Bound states of a network with eight attractive vertices and four leads

The wires are BD, EG, IJ, LN of length 1; BE, CN, DH, GK, HI, JK, LM of length 2; AB, AC, EF, FH, IL of length 3. Half-infinite leads start at B (two of them), H and L. A continuous ψ has the energy ∫ψ′² + Σαψ(vertex)², with α = −1 at C, D, E, F, H, J, K and M; α = 0 at B; α = 2 at A, G, I, L and N. Count the levels λ = −κ² below the continuum, and bound them.

Bounds on λ and κ are rounded outwards (lower ones down, upper ones up), and for the supersolution κ coth κℓ is rounded down and κ/sinh κℓ up. Percentages and factors come from the printed bounds, and are rounded up.

For given vertex values, named after the vertices, the least energy is approached with ψ linear on the wires and nearly constant on the leads:

8A²/3 + 11B²/6 − C²/6 + D²/2 + 5E²/6 − F²/3 + 7G²/2 + H²/3 + 23I²/6 + J²/2 + 23L²/6 − M²/2 + 7N²/2 − 2AB/3 − 2AC/3 − 2BD − BE − CN − DH − 2EF/3 − 2EG − 2FH/3 − GK − HI − 2IJ − 2IL/3 − JK − LM − 2LN
= −(1/2)(M + L)² + (8/3)(A − B/8 − C/8)² − (5/24)(C + B/5 + 12N/5)² + (1/2)(D − 2B − H)² − (1/3)(F + E + H)² + (7/2)(G − 2E/7 − K/7)² + (1/2)(J − 2I − K)² − (4/7)(K + E/4 + 7I/4)² + (13/3)(L − I/13 − 3N/13)² + (581/130)(N + 13B/581 − 10I/581)² − (235/1162)(B + 581E/235 + 1162H/235 − 2I/235)² + (6071/2820)(E + 7912H/6071 + 693I/6071)² + (17665/12142)(H − 10063I/17665)² + (53988/17665)I².

With five negative squares, there are exactly five negative levels.

Cutting every wire at its midpoint lowers all levels, and forcing ψ = 0 at a vertex's neighbours raises the lowest. Either way, each attractive vertex is left at the centre of a star, whose κ solves one equation.

vertex | cut star | pinned star
C | κ[tanh(κ) + tanh(3κ/2)] = 1, κ ≤ 0.714 | κ[coth(2κ) + coth(3κ)] = 1, κ ≥ 0.323
D, J | κ[tanh(κ/2) + tanh(κ)] = 1, κ ≤ 0.888 | unbound: Σ1/ℓ = 3/2 ≥ 1
E | κ[tanh(κ/2) + tanh(κ) + tanh(3κ/2)] = 1, κ ≤ 0.627 | unbound: Σ1/ℓ = 11/6 ≥ 1
F | κ[2 tanh(3κ/2)] = 1, κ ≤ 0.661 | κ[2 coth(3κ)] = 1, κ ≥ 0.429
H | κ[1 + 2 tanh(κ) + tanh(3κ/2)] = 1, κ ≤ 0.424 | unbound: Σ1/ℓ = 4/3 ≥ 1
K | κ[2 tanh(κ)] = 1, κ ≤ 0.772 | unbound: Σ1/ℓ = 1 ≥ 1
M | κ[tanh(κ)] = 1, κ ≤ 1.2 | κ[coth(2κ)] = 1, κ ≥ 0.957

So −1.44 ≤ λ₁ ≤ −0.915.

For given vertex values, the least energy plus κ²∫ψ² is a quadratic form. Its matrix Q has the diagonal α + κ×(leads) + Σκ coth κℓ and the off-diagonals −κ/sinh κℓ. At κ = 0.98, (κ coth κℓ, κ/sinh κℓ) is (1.301, 0.857) for ℓ = 1; (1.019, 0.282) for ℓ = 2; (0.985, 0.104) for ℓ = 3. Rounded down and applied to (1, 1, 1, 1, 1, 1, 1, 1, 1, 1, 1, 3, 50, 1), Q gives

A: 3.970×1 − 0.104×(1 + 1) = 3.762
B: 5.265×1 − 0.104×1 − 0.857×1 − 0.282×1 = 4.022
C: 1.004×1 − 0.104×1 − 0.282×1 = 0.618
D: 1.320×1 − 0.857×1 − 0.282×1 = 0.181
E: 2.305×1 − 0.282×1 − 0.104×1 − 0.857×1 = 1.062
F: 0.970×1 − 0.104×(1 + 1) = 0.762
G: 4.320×1 − 0.857×1 − 0.282×1 = 3.181
H: 3.003×1 − 0.282×(1 + 1) − 0.104×1 = 2.335
I: 5.305×1 − 0.282×1 − 0.857×1 − 0.104×3 = 3.854
J: 1.320×1 − 0.857×1 − 0.282×1 = 0.181
K: 1.038×1 − 0.282×(1 + 1) = 0.474
L: 6.285×3 − 0.104×1 − 0.282×50 − 0.857×1 = 3.794
M: 0.019×50 − 0.282×3 = 0.104
N: 4.320×1 − 0.282×1 − 0.857×3 = 1.467

Such a positive vector with no negative row (a supersolution) makes Q positive semidefinite, so λ₁ ≥ −0.9604. In general Q has one negative pivot for each level below −κ². Take the pivots from A to N.

At κ = 0.973 they are 3.96, 5.23, 0.989, 1.17, 2.27, 0.952, 3.99, 2.90, 5.26, 1.17, 0.938, 6.26, 0.00067, 1.86, and at 0.972 the negative one is M's −0.00024, so −0.9468 ≤ λ₁ ≤ −0.9447.
At κ = 0.548 they are 3.18, 3.46, 0.261, 0.522, 1.30, 0.144, 2.91, 0.756, 4.15, 0.566, 0.00098, 3.39, −0.364, 2.87, and at 0.547 the negative ones are K's −0.0021 and M's −0.35, so −0.3004 ≤ λ₂ ≤ −0.2992.
At κ = 0.501 they are 3.11, 3.28, 0.192, 0.458, 1.20, 0.061, 2.40, −0.452, 4.69, 0.543, 0.0012, 4.16, −0.386, 2.62, and at 0.5 the negative ones are H's −0.52, K's −0.0084 and M's −0.38, so −0.2511 ≤ λ₃ ≤ −0.2500.
At κ = 0.401 they are 2.96, 2.91, 0.060, 0.330, 0.998, −0.109, 3.32, 1.27, 3.98, 0.418, −0.331, 4.52, −0.442, 0.048, and at 0.4 the negative ones are F's −0.11, K's −0.33, M's −0.44 and N's −0.030, so −0.16081 ≤ λ₄ ≤ −0.16000.
At κ = 0.278 they are 2.81, 2.51, −0.074, 0.190, 0.711, −0.310, 2.76, 0.073, 0.878, −0.533, 0.421, 4.17, −0.504, 4.23, and at 0.277 the negative ones are C's −0.075, F's −0.31, J's −3.0, M's −0.51 and N's −1.1, so −0.07729 ≤ λ₅ ≤ −0.07672.

Against those upper bounds, κ² of the deepest cut stars overstates the binding energies by at most 53%, a factor of 2.7, a factor of 3.2, a factor of 3.8 and a factor of 6.7, and the supersolution, with κ set just above the numerical ground state's, overstates the first by at most 1.7%.